Free energy of the spin-½ Ising antiferromagnet in a tilted field on the stacked honeycomb lattice with two types of bond at T = 3

The infinite stacked honeycomb lattice has sites A and B in each cell (x,y,z). With a bare letter meaning cell 0, the bonds of type 1 are the translates of A–B, A–B(−1,0,0) and A–B(0,−1,0); those of type 2 are the translates of A–A(0,0,1) and B–B(0,0,1). Each site has Pauli matrices X, Y, Z, and H is the sum of ZᵢZⱼ over bonds of type 1, (1/2) ZᵢZⱼ over bonds of type 2 and −2 Xᵢ − 2 Zᵢ over sites. Bound f = −T ln tr e^(−H/T) per site.

Bounds are rounded outwards (lower ones down, upper ones up). Gaps and their scale Δ come from the printed numbers, and Δ is rounded up.

Cover the lattice with copies of a tile of N sites. The product of their Gibbs states gives Nf ≤ −T ln tr e^(−H_tile/T) + ⟨cut bonds⟩ (Gibbs–Bogoliubov).

The tile 1 = A, 2 = B has these levels.
on ↑↑, ↑↓, ↓↑, ↓↓, [−3, −2, −2, 0; −2, −1, 0, −2; −2, 0, −1, −2; 0, −2, −2, 5] gives −5.283, −1, 0.030, 6.252
With them unrounded, the trace is e^(1.76089) + e^(1/3) + e^(−0.0101) + e^(−2.084) ≈ 8.3276, and the cut bonds add 0.4997, so f ≤ −2.9295.

The tile 1 = A, 2 = B, 3 = A(0,1,0), 4 = B(0,1,0), repeated by (1,0,0), (0,2,0) and (0,0,1), has these levels.
−10.403, −7, −5.934, −5.234, −4.926, −2.047, −1.453, −0.522, 0.112, 0.581, 0.678, 4.690, 5.324, 6.416, 6.494, 13.223
With them unrounded, the trace is e^(3.47) + e^(7/3) + e^(1.98) + e^(1.74) + e^(1.64) + … ≈ 68.495, and the cut bonds add 0.7275, so f ≤ −2.9881.

These are the bounds from the tiles found to keep the most squared coupling, with times that leave out that search.
N | bonds kept | f ≤ | time
2 | 1 of 5 | −2.9295 | 0.01 s
4 | 3 of 10 | −2.9881 | 0.01 s
6 | 6 of 15 | −3.0494 | 0.02 s
10 | 11 of 25 | −3.0630 | 2 s

Now order the sites by z, then y, then x, then letter. Give each a shield, a few earlier sites, and let h be its bonds to earlier sites plus its field. By strong subadditivity, f is at least the mean over sites of ⟨h⟩ − T[S(site and shield) − S(shield)]. Each term alone is at least −T ln λmax(R), where R is e^(−h/T) traced over the site.
A has the earlier neighbours B(−1,0,0), B(0,−1,0), A(0,0,−1), and R has eigenvalues 2.491 (×2), 2.736 (×2), 3.251 (×2), 4.094, 5.356. Its shield then grows by B(0,0,−1).
B has the earlier neighbours A, B(0,0,−1), and R has eigenvalues 2.491, 2.736, 3.251, 4.094. Its shield then grows by B(1,−1,0), A(0,1,−1).
So −(3/2) ln(5.356 × 4.094) gives f ≥ −4.64. The Markov entropy decomposition instead minimizes that mean over density matrices that agree wherever their images under H's symmetries overlap, with shields grown to k sites. Its gap to the best tiling's f ≤ −3.0630 is given relative to Δ = 1.14, the most that the best lower bound lets f lie below −T ln 2.
k | unknown averages | f ≥ | gap/Δ | time
2 | 80 | −3.3428 | 25% | 0.3 s
3 | 171 | −3.2673 | 18% | 0.5 s
4 | 649 | −3.2169 | 14% | 5 s

These are some uncertified averages in the density matrices that attain those bounds, with a dash where none of them holds the sites.
average | k = 2 | k = 3 | k = 4
⟨ZZ⟩ on A, B | −0.349 | −0.288 | −0.270
⟨ZZ⟩ on A, A(0,0,1) | −0.342 | −0.296 | −0.194
⟨X⟩ on A | 0.457 | 0.489 | 0.499
⟨Z⟩ on A | 0.196 | 0.200 | 0.210
⟨ZZ⟩ on B(−1,0,0), B(0,−1,0) | 0.789 | 0.357 | 0.351
⟨ZZ⟩ on B(−1,0,0), A(0,0,−1) | 0.796 | 0.615 | 0.327
⟨ZZ⟩ on A, B(1,−1,0) | – | −0.519 | −0.472
⟨ZZ⟩ on B(0,0,−1), B(1,−1,0) | – | −0.525 | −0.441

With translations as the only lattice symmetry, k = 3 gives −3.2844. For comparison, the high-temperature series −T ln 2 − (39/8)T⁻¹ + 8T⁻² − (1125/64)T⁻³ is no bound. It is set beside the bounds on f here.
T | k = 3 ≥ | tiles ≤ | series
12 | −8.710 | −8.649 | −8.679
6 | −4.871 | −4.750 | −4.831
3 | −3.268 | −3.063 | −3.467
3/2 | −2.765 | −2.499 | −5.942
3/4 | −2.678 | −2.390 | −34.464